Grand potential of free fermions on a two-dimensional net with coordination 3 and 7 at T = 1

The infinite net has sites A and B in each cell (r₁,r₂). The bonds are A–B, A–B(1,0), A–B(0,−1), B–B(1,0), B–B(0,1) and their translates, where a bare letter means cell 0. Spinless fermions hop with the one-particle matrix h, whose elements are −1 on every bond, at zero chemical potential. With Boltzmann's constant 1, bound W = −T ln 2 − Ω, where Ω is the grand potential per site.

Bounds are rounded outwards (lower ones down, upper ones up), and the gaps between them come from the printed numbers.

Over h's eigenvalues ε, Ω = ⟨ε⟩/2 − T⟨ln 2cosh(ε/2T)⟩. So W is the mean of g(x) = ln cosh((1/2)√x) over the spectrum of x = h². As a sum of T ln(1 + x/ν²) over Matsubara frequencies ν, g has derivatives of alternating sign. The absolute entries of h map the site weights (1, 2) to (6, 11), at most 6 times as much, so x ≤ 36.

Summing the squares in a row of hᵏ gives the diagonal of h²ᵏ.
At A, h²: 3×1² = 3; h⁴: 3² + 2×2² + 14×1² = 31; h⁶: 2×11² + 9² + 10×4² + 4×3² + 7×2² + 14×1² = 561; h⁸: 42² + 38² + 31² + 2×29² + 2×26² + 2×24² + 2×23² + 2×18² + 4×17² + 3×10² + 4×9² + 2×7² + 7×6² + 8×5² + 2×4² + 10×3² + 14×1² = 12527.
At B, h²: 7×1² = 7; h⁴: 7² + 2×3² + 4×2² + 16×1² = 99; h⁶: 4×17² + 2×11² + 9² + 8² + 4×5² + 9×4² + 8×3² + 7×2² + 10×1² = 1897.

For k = 0, 1, …, the moments mₖ = ⟨xᵏ⟩ begin 1, 5, 65, 1229, 27393, 667405, 17177153, 458410293. The means of (36 − x)xᵏ begin 31, 115, 1111, 16851, 318743, 6849427.

A Gauss, Radau or Lobatto rule replaces the spectrum by a few weighted nodes with the same moments up to order K, fixing none, one or both ends of x's range as nodes. The others are the roots of a polynomial that is orthogonal under the weight which vanishes at those ends. The rule integrates a Hermite interpolant of g, whose remainder has one sign, so rules with a node at 0 give lower bounds and the others upper bounds.
K = 1: Lobatto gives (31/36) g(0) + (5/36) g(36), so W ≥ 0.320.
   Gauss gives g(5), so W ≤ 0.527.
K = 2: Radau gives (8/13) g(0) + (5/13) g(13), so W ≥ 0.437.
   Radau gives (961/1001) g(115/31) + (40/1001) g(36) ≈ 0.390 + 0.092, so W ≤ 0.482.
K = 3: Lobatto gives 0.5305 g(0) + 0.45194 g(1111/115) + (160/9087) g(36) ≈ 0 + 0.4089 + 0.0407, so W ≥ 0.449.
   Gauss, from the roots of 5x² − 113x + 240, gives 0.8529 g(2.373) + 0.14713 g(20.227) ≈ 0.231 + 0.231, so W ≤ 0.462.
K = 4: Radau, from the roots of 240x² − 7135x + 33763, gives 0.4054 g(0) + 0.5115 g(5.905) + 0.08310 g(23.82) ≈ 0 + 0.3101 + 0.1458, so W ≥ 0.4559.
   Radau, from the roots of 2652x² − 49327x + 87943, gives 0.80481 g(1.9973) + 0.187369 g(16.6026) + 0.007825 g(36) ≈ 0.18615 + 0.25501 + 0.01807, so W ≤ 0.4593.
K = 5: Lobatto, from the roots of 87943x² − 2241748x + 8770909, gives 0.3541 g(0) + 0.53104 g(4.8263) + 0.11077 g(20.665) + 0.0041115 g(36) ≈ 0 + 0.27120 + 0.17616 + 0.00949, so W ≥ 0.4568.
   Gauss, from the roots of 1711x³ − 67072x² + 606944x − 777859, gives 0.7186 g(1.530) + 0.2329 g(11.24) + 0.04851 g(26.43) ≈ 0.1295 + 0.2370 + 0.0914, so W ≤ 0.4579.

Gaps are relative to the last row's midpoint, W ≈ 0.458, and some odd K are skipped.
K | W ≥ | W ≤ | gap/W
6 | 0.45738 | 0.45768 | 0.066%
7 | 0.457455 | 0.457544 | 0.019%
8 | 0.457496 | 0.457524 | 0.0061%
10 | 0.4575061 | 0.4575089 | 0.00061%
12 | 0.45750709 | 0.45750736 | 5.9×10⁻⁵%
These rules and 20 exact moments took 0.07 s. The high-temperature series begins 5/8 − 65/192 + 1229/2880 − 155227/215040 ≈ −0.008657, with growing terms from the second on. At K = 8, knowing only x ≤ 72 gives W ≤ 0.457533, and having no ceiling W ≤ 0.457544, which multiply the gap by 1.3 and 1.7.

The derivatives of ½√x tanh(√x/2T) and of √x alternate too. At K = 12, the first gives the energy −0.7294788 ≤ ⟨H − μN⟩ ≤ −0.7294751 per site, hence for the entropy s = (⟨H − μN⟩ − Ω)/T, 0.4211754 ≤ s ≤ 0.4211795. The second gives −0.940 ≤ Ω ≤ −0.915 at T = 0.